Ranking five arrangements of BeHeH⁵⁺ at R = 0.6 bohr

Two electrons move in the continuum around fixed charges Z = 4, 2 and 1. In atomic units Ĥ is the sum of h = −∇²/2 − ΣZ/r for each electron and the Coulomb energies among the electrons and among the centres. With R = 0.6, the shapes are:
(a) He, Be and H lie on a line in that order, with spacing R (C∞v)
(b) Be, H and He lie on a line in that order, with spacing R (C∞v)
(c) Be, He and H lie on a line in that order, with spacing R (C∞v)
(d) He and H are each a distance R from Be, at an angle of 90° (Cs)
(e) Be and He are each a distance R from H, at an angle of 90° (Cs)
How are their lowest singlets and triplets ordered?

Bounds are rounded outwards (lower ones down, upper ones up). Widths come from the printed bounds.

Each shape's own Coulomb energy, and certified bounds on its lowest one-electron levels, are:

shape | centres' energy | lower bounds on the levels of h
(a) | 4/0.6 + 8/0.6 + 2/1.2 ≈ 21.667 | 1σ −13.016, 2σ −6.704, 1π −4.990
(b) | 2/0.6 + 4/0.6 + 8/1.2 ≈ 16.667 | 1σ −11.439, 2σ −6.866, 1π −4.516
(c) | 2/0.6 + 8/0.6 + 4/1.2 = 20 | 1σ −12.415, 2σ −7.047, 1π −4.835
(d) | 4/0.6 + 8/0.6 + 2/0.8485 ≈ 22.357 | 1a′ −13.133, 2a′ −6.642, 3a′ −5.643
(e) | 2/0.6 + 4/0.6 + 8/0.8485 ≈ 19.428 | 1a′ −12.206, 2a′ −7.087, 3a′ −5.145

The electrons' repulsion is positive, so filling those levels gives a lower bound, called bare. Bazley's bound restores part of the repulsion, by the Cauchy–Schwarz inequality 1/r₁₂ ≥ (Q r₁₂ Q)⁻¹ on a set Q of orbital pairs. Correlated Gaussians give the upper bound. If that lies below Bazley's bound ρ on the next level of the same symmetry (or a later one, if several are treated together), their residual, weighted by the inverse kinetic energy, gives a third lower bound (Temple and Lehmann). The lowest singlet has no node and so is totally symmetric, while for other spins the lower bounds are taken over every symmetry and Gaussians are tried in the likeliest. The leading configurations' weights are uncertified. Energies below include the centres' own, unrounded. Each enclosure's width is divided by the difference between the table's highest and lowest upper bounds, and braces group overlapping enclosures.

singlet | lowest found | bare | Bazley | best enclosure | width
(a) | ¹Σ⁺ (1σ)² 98% | −4.366 | −2.097 | [−1.9477081, −1.9476858] | 0.00093%
(b) | ¹Σ⁺ (1σ)² 97% | −6.212 | −4.085 | [−3.9049364, −3.9049127] | 0.00099%
(c) | ¹Σ⁺ (1σ)² 98% | −4.830 | −2.667 | [−2.5112637, −2.5112477] | 0.00067%
(d) | ¹A′ (1a′)² 98% | −3.909 | −1.664 | [−1.5038328, −1.5037902] | 0.0018%
(e) | ¹A′ (1a′)² 98% | −4.984 | −2.857 | [−2.6728487, −2.6727913] | 0.0024%

So (b) < (e) < (c) < (a) < (d), with (b) the lowest of these by at least 1.2320640. Of 10 comparisons with the upper bounds, the bare bounds settle 0, Bazley's 10 and the best 10. Without the centres' energy the order is (d) < (a) < (c) < (e) < (b).

triplet | lowest found | bare | Bazley | best enclosure | width
(a) | ³Σ⁺ 1σ 2σ over 99% | 1.946 | 3.180 | [3.195660, 3.195951] | 0.0065%
(b) | ³Σ⁺ 1σ 2σ 99% | −1.639 | −0.661 | [−0.643614, −0.643512] | 0.0023%
(c) | ³Σ⁺ 1σ 2σ 99% | 0.538 | 1.706 | [1.721341, 1.721476] | 0.0030%
(d) | ³A′ 1a′ 2a′ 99% | 2.582 | 3.819 | [3.84285, 3.84413] | 0.029%
(e) | ³A′ 1a′ 2a′ over 99% | 0.135 | 1.264 | [1.292918, 1.293300] | 0.0085%

So (b) < (e) < (c) < (a) < (d), with (b) the lowest of these by at least 1.936430. Of 10 comparisons with the upper bounds, the bare bounds settle 8, Bazley's 10 and the best 10. Without the centres' energy the order is (d) < (a) < (c) < (e) < (b).